Stability against breakup of charges (+3, −1, −2, −1) of masses (2, 1.5, 1.5, 1)

Four point charges move in continuous three-dimensional space, with H = Σ pᵢ²/2mᵢ + Σᵢ<ⱼ qᵢqⱼ/rᵢⱼ and ħ = 1. Particles 1 to 4 have charges +3, −1, −2, −1 and masses 2, 1.5, 1.5, 1. E is the bottom of the spectrum, at zero total momentum. Labels such as 12 name groups of particles. Is there a bound state, and by how much?

All bounds are rounded outwards (lower ones down, upper ones up). Percentages come from the printed numbers and, except the first trial function's, are rounded down.

By the HVZ theorem the continuum starts at the lowest breakup into two fragments. A trial energy proves binding only against lower bounds on those. A fragment with no attraction counts as 0, and a pair with attraction −g/r and ν = 1/mᵢ + 1/mⱼ has −g²/(2ν). Triples are bounded below by a verified local energy (Barta) or by their pairs. Upper bounds come from Gaussians or from their own breakups. Rounded outwards:
12: g = 3, ν = 7/6, energy [−3.857143, −3.857142]
13: g = 6, ν = 7/6, energy [−15.428572, −15.428571]
14: g = 3, ν = 1.5, energy −3
123: [−16.088480, −16.057180], at least 4.0% below its pair 13
124: [−5.644400, −5.634312], at least 46% below its pair 12
134: [−15.891200, −15.859810], at least 2.7% below its pair 13

The breakups are:
fragments | their charges | energy
123 + 4 | 0, −1 | [−16.088480, −16.057180]
134 + 2 | 0, −1 | [−15.891200, −15.859810]
13 + 24 | +1, −2 | [−15.428572, −15.428571]
124 + 3 | +1, −2 | [−5.644400, −5.634312]
12 + 34 | +2, −3 | [−3.857143, −3.857142]
14 + 23 | +2, −3 | −3
234 + 1 | −4, +3 | 0
The lowest is 123 + 4.

A first trial function is exp(−Σ aᵢⱼrᵢⱼ²), with a₁₂ = 0.25, a₁₃ = 7.5, a₁₄ = 0.0076 and the rest zero. Its kinetic energy is (3/2)Σaν ≈ (3/2)(0.25 × 7/6 + 7.5 × 7/6 + 0.0076 × 1.5) ≈ 13.58. Each ⟨1/r⟩ is √(8/(πΩ)), where Ω is the pair's resistance in a network of conductances aᵢⱼ: Ω₁₂ = 4.000, Ω₁₃ = 0.1333, Ω₁₄ = 131.6, Ω₂₃ = 4.133, Ω₂₄ = 135.6, Ω₃₄ = 131.7. The potential energy is −3 × 0.7979 − 6 × 4.371 − 3 × 0.1391 + 2 × 0.7849 + 0.1370 + 2 × 0.1391 ≈ −27.05. The total, about −13.47, is 16% short of −16.088480.

Sums of such Gaussians, with every aᵢⱼ locally optimized as a random search adds terms, under a growing cap on their widths, give in ball arithmetic the upper bounds U. Margins are relative, and rounded down.
Gaussians | U | margin below −16.088480 | below −16.057180 (no proof) | seconds
1 | −13.5380 | −15.9% | −15.7% | 0.08
3 | −15.7807 | −1.92% | −1.73% | 0.4
8 | −15.9998 | −0.552% | −0.358% | 1
20 | −16.052388 | −0.225% | −0.0299% | 2.2
60 | −16.056789 | −0.197% | −0.00244% | 4.5
200 | −16.057100 | −0.196% | −4.99×10⁻⁴% | 17

The best U stays 8.0×10⁻⁵ above the fragments' upper bound, with ⟨r₂₄⟩ = 73 in the last trial state. So no binding is found, though these bounds don't exclude it. A separate splitting of H into triples gives E ≥ −16.178, so the binding energy is at most 0.121.